An electron in a layer with image forces, a magnetic field and a Robin wall: Temple and Lehmann bounds

In effective atomic units, H = −½ d²/dz² + 0.25/z + 2(z − 0.5)² acts in the 1D continuum region 0 < z < 2, with ψ = 0 at z = 0 and ∂ψ/∂z = −ψ at z = 2. The 1/z term is the repulsion from an image charge. A magnetic field B = 2 lies in the plane of the walls, and the momentum along them centres its parabola at z = 0.5. Enclose E, the lowest level.

Bounds, including intermediate ones, are rounded outwards (lower ones down, upper ones up). Gaps and percentages come from the printed numbers.

If E < ρ ≤ E₂, the second level, then (H − E)(H − ρ) ≥ 0. That gives Temple's E ≥ ⟨H⟩ − variance/(ρ − ⟨H⟩) whenever ⟨H⟩ < ρ. Since 0.25/z + 0.5 − 2z + 2z² ≥ 0.429, and the second level without it is at least 3.234, E₂ ≥ 3.663. Rounding down, take ρ = 3.6.

Put z = 2x and write ψ = f(x). On 0 < x < 1,
  Hf = [−x f″ + (1 + 4x − 32x² + 64x³)f]/(8x).
The measure is dx, and f needs f(0) = 0 and f′(1) = −2f(1). The first three basis functions are
  f₁ = 4x − 3x²,  Hf₁ = 5/4 + (13/8)x − (35/2)x² + 44x³ − 24x⁴
  f₂ = 5x² − 4x³,  Hf₂ = −5/4 + (29/8)x + 2x² − 22x³ + 56x⁴ − 32x⁵
  f₃ = 6x³ − 5x⁴,  Hf₃ = −(9/2)x + (33/4)x² + (19/8)x³ − (53/2)x⁴ + 68x⁵ − 40x⁶
i, j | ⟨fᵢ, fⱼ⟩ | ⟨fᵢ, Hfⱼ⟩ | ⟨Hfᵢ, Hfⱼ⟩
1, 1 | 17/15 | 9017/3360 | 53267/6720
1, 2 | 4/5 | 7097/3360 | 35977/5040
2, 2 | 13/21 | 19403/10080 | 50263/6336
1, 3 | 64/105 | 2971/1680 | 1541333/221760
2, 3 | 1/2 | 8689/5040 | 43625/5544
3, 3 | 53/126 | 359441/221760 | 264349/32032

Alone, f₁ has ⟨H⟩ = 9017/3808 ≈ 2.37 and variance 1.387. Subtracting 1.387/1.23 ≈ 1.13 gives E ≥ 1.24.
The 2×2 secular equation 65184ε² − 490384ε + 745457 = 0 has roots 2.1145 and 5.4087 (rounded up), so E ≤ 2.1145. Lehmann's vector, which maximizes the Temple bound, is near
  f = 2f₁ − f₂ = 8x − 11x² + 4x³,
  Hf = 15/4 − (3/8)x − 37x² + 110x³ − 104x⁴ + 32x⁵,
with ⟨H⟩ = 42443/19680 ≈ 2.1567 and variance 1.02718. Subtracting 1.02718/1.4433 ≈ 0.712 gives E ≥ 1.444.
The 3×3 secular equation ε³ − 18.44877ε² + 93.07139ε − 121.9782 ≈ 0 has roots 2.0533, 5.4057 and 10.990 (rounded up), so E ≤ 2.0533. Lehmann's vector is near
  f = 2f₁ + 2f₂ − 3f₃ = 8x + 4x² − 26x³ + 15x⁴,
  Hf = 24x − (223/4)x² + (295/8)x³ + (287/2)x⁴ − 268x⁵ + 120x⁶,
with ⟨H⟩ ≈ 2.0639 and variance 0.1172. Subtracting 0.1172/1.536 ≈ 0.0763 gives E ≥ 1.9876.

More polynomials close the gap, which is given relative to Δ = E₂ − E ≈ 3.12:
functions | Ritz upper | Temple with Ritz's vector | Lehmann lower | gap/Δ | seconds
1 | 2.4 | 1.2 | 1.2 | 0.38 | 0.002
2 | 2.12 | 1.28 | 1.45 | 0.21 | 0.002
3 | 2.054 | 1.952 | 1.988 | 0.021 | 0.004
4 | 2.046 | 2.012 | 2.029 | 0.0054 | 0.004
6 | 2.04453 | 2.04412 | 2.04436 | 5.4e-5 | 0.009
8 | 2.04452466 | 2.04452344 | 2.04452420 | 1.5e-7 | 0.01
11 | 2.0445246470 | 2.0445246441 | 2.0445246459 | 3.5e-10 | 0.02

The lower bound that each floor gives, with three functions (the last is min Hψ/ψ for a polynomial with one node):
floor | ρ | Lehmann
potential's minimum | 3.663 | 1.9920
local energy | 5.16 | 2.0376
At ρ = 3.6, raising the lower bound from 1.988 to 2.0445246459 closes 86% of the 3-function gap.

Local-energy bounds on the same level as the outer wall moves:
outer wall's z | lower | upper
1.4 | 1.9973 | 1.9974
1.8 | 1.9951 | 1.9952
2 | 2.0445 | 2.0446
2.6 | 2.1010 | 2.1011
Enlarging the cavity from 1.8 to 2 raises the level, which couldn't happen with ψ = 0 on that wall.